Ground state of a quantum graph with three independent loops and six Dirichlet ends

The wires are AB, AC, BD, BF, CH, CI, DE, DF, DG, EH, GI, AO, EO, FO, GO, HO, IO of length 1. On each, the Hamiltonian is −d²/dx². At an end marked O, ψ = 0. At the vertices A to I, ψ is continuous and its outgoing slopes add up to zero. Bound the lowest level λ₁.

Bounds are rounded outwards (lower ones down, upper ones up), and the tabulated energies are rounded up. Gaps come from the printed bounds.

The total length is 17, and every point has two routes to O that share no wire, so rearrangement onto an interval gives λ₁ ≥ π²/289 ≥ 0.0341.

The torsion function w solves −w″ = 1. Its vertex values, named after the vertices, obey Σ(own − neighbour's)/ℓ = Σℓ/2, summed over a vertex's wires, of lengths ℓ:

6A − 2B − 2C = 3
−2A + 6B − 2D − 2F = 3
−2A + 6C − 2H − 2I = 3
−B + 4D − E − F − G = 2
−2D + 6E − 2H = 3
−2B − 2D + 6F = 3
−2D + 6G − 2I = 3
−2C − 2E + 6H = 3
−2C − 2G + 6I = 3

So (A, B, C, D, E, F, G, H, I) = (808, 1042, 899, 995, 727, 840, 727, 703, 703)/322.

wire | ℓ | w, with x from the first end | maximum | ∫w | ∫w²
AB | 1 | 404/161 + 395x/322 − x²/2 | 3.236 at B | 2.956 | 8.78
AC | 1 | 404/161 + 18x/23 − x²/2 | 2.816 at x = 18/23 | 2.734 | 7.48
BD | 1 | 521/161 + 57x/161 − x²/2 | 3.299 at x = 57/161 | 3.246 | 10.54
BF | 1 | 521/161 − 41x/322 − x²/2 | 3.236 at B | 3.006 | 9.07
CH | 1 | 899/322 − 5x/46 − x²/2 | 2.792 at C | 2.571 | 6.64
CI | 1 | 899/322 − 5x/46 − x²/2 | 2.792 at C | 2.571 | 6.64
DE | 1 | 995/322 − 107x/322 − x²/2 | 3.090 at D | 2.757 | 7.66
DF | 1 | 995/322 + 3x/161 − x²/2 | 3.090 at x = 3/161 | 2.933 | 8.62
DG | 1 | 995/322 − 107x/322 − x²/2 | 3.090 at D | 2.757 | 7.66
EH | 1 | 727/322 + 137x/322 − x²/2 | 2.348 at x = 137/322 | 2.304 | 5.31
GI | 1 | 727/322 + 137x/322 − x²/2 | 2.348 at x = 137/322 | 2.304 | 5.31
AO | 1 | 404/161 − 647x/322 − x²/2 | 2.509 at A | 1.338 | 2.32
EO | 1 | 727/322 − 283x/161 − x²/2 | 2.258 at E | 1.212 | 1.90
FO | 1 | 60/23 − 97x/46 − x²/2 | 60/23 at F | 1.388 | 2.49
GO | 1 | 727/322 − 283x/161 − x²/2 | 2.258 at G | 1.212 | 1.90
HO | 1 | 703/322 − 271x/161 − x²/2 | 2.183 at H | 1.175 | 1.78
IO | 1 | 703/322 − 271x/161 − x²/2 | 2.183 at I | 1.175 | 1.78

For a positive function, the least value of −w″/w is a lower bound (Barta), so λ₁ ≥ 1/max w ≥ 0.3031. As a trial state, w gives λ₁ ≤ ∫w/∫w² ≈ 37.64/95.88, at most 0.3926.

Grounding one more vertex (ψ = 0 there) gives a lowest level of at most λ₂. The new torsion function peaks at 2.401 for A, 2.043 for B, 2.640 for C, 2.067 for D, 2.608 for E, 33/14 for F, 2.608 for G, 2.857 for H and 2.857 for I. With B grounded it has A = 234/199, C = 807/398, D = 615/398, E = 315/199, F = 202/199, G = 315/199, H = 339/199, I = 339/199 and peaks on CH and on CI, so Barta gives λ₂ ≥ 0.489.

With more digits, the energy of w is 37.6387/95.8836 ≈ 0.392546, and its variance is 17/95.8836 − 0.392546² ≈ 0.02321. Temple's bound is 0.392546 − 0.02321/(0.489 − 0.392546), so λ₁ ≥ 0.1519, no better than Barta's 0.3031. Each further step solves −v″ = w and replaces w by v. The table gives its energy and variance, and Temple's bound both with λ₂ ≥ 0.489 and with λ₂ ≥ 1, which an exact count of levels proves.

step | upper | variance | lower, with 0.489 | with 1 | smaller gap/upper | time so far
1 | 0.39255 | 0.02321 | 0.1519 | 0.3543 | 9.7% | <1 ms
2 | 0.38801 | 0.00030 | 0.38503 | 0.38751 | 0.13% | 2 ms
3 | 0.3876721 | 3.36×10⁻⁵ | 0.387340 | 0.387617 | 0.014% | 4 ms
4 | 0.38762807 | 4.649×10⁻⁶ | 0.3875822 | 0.3876204 | 0.0020% | 7 ms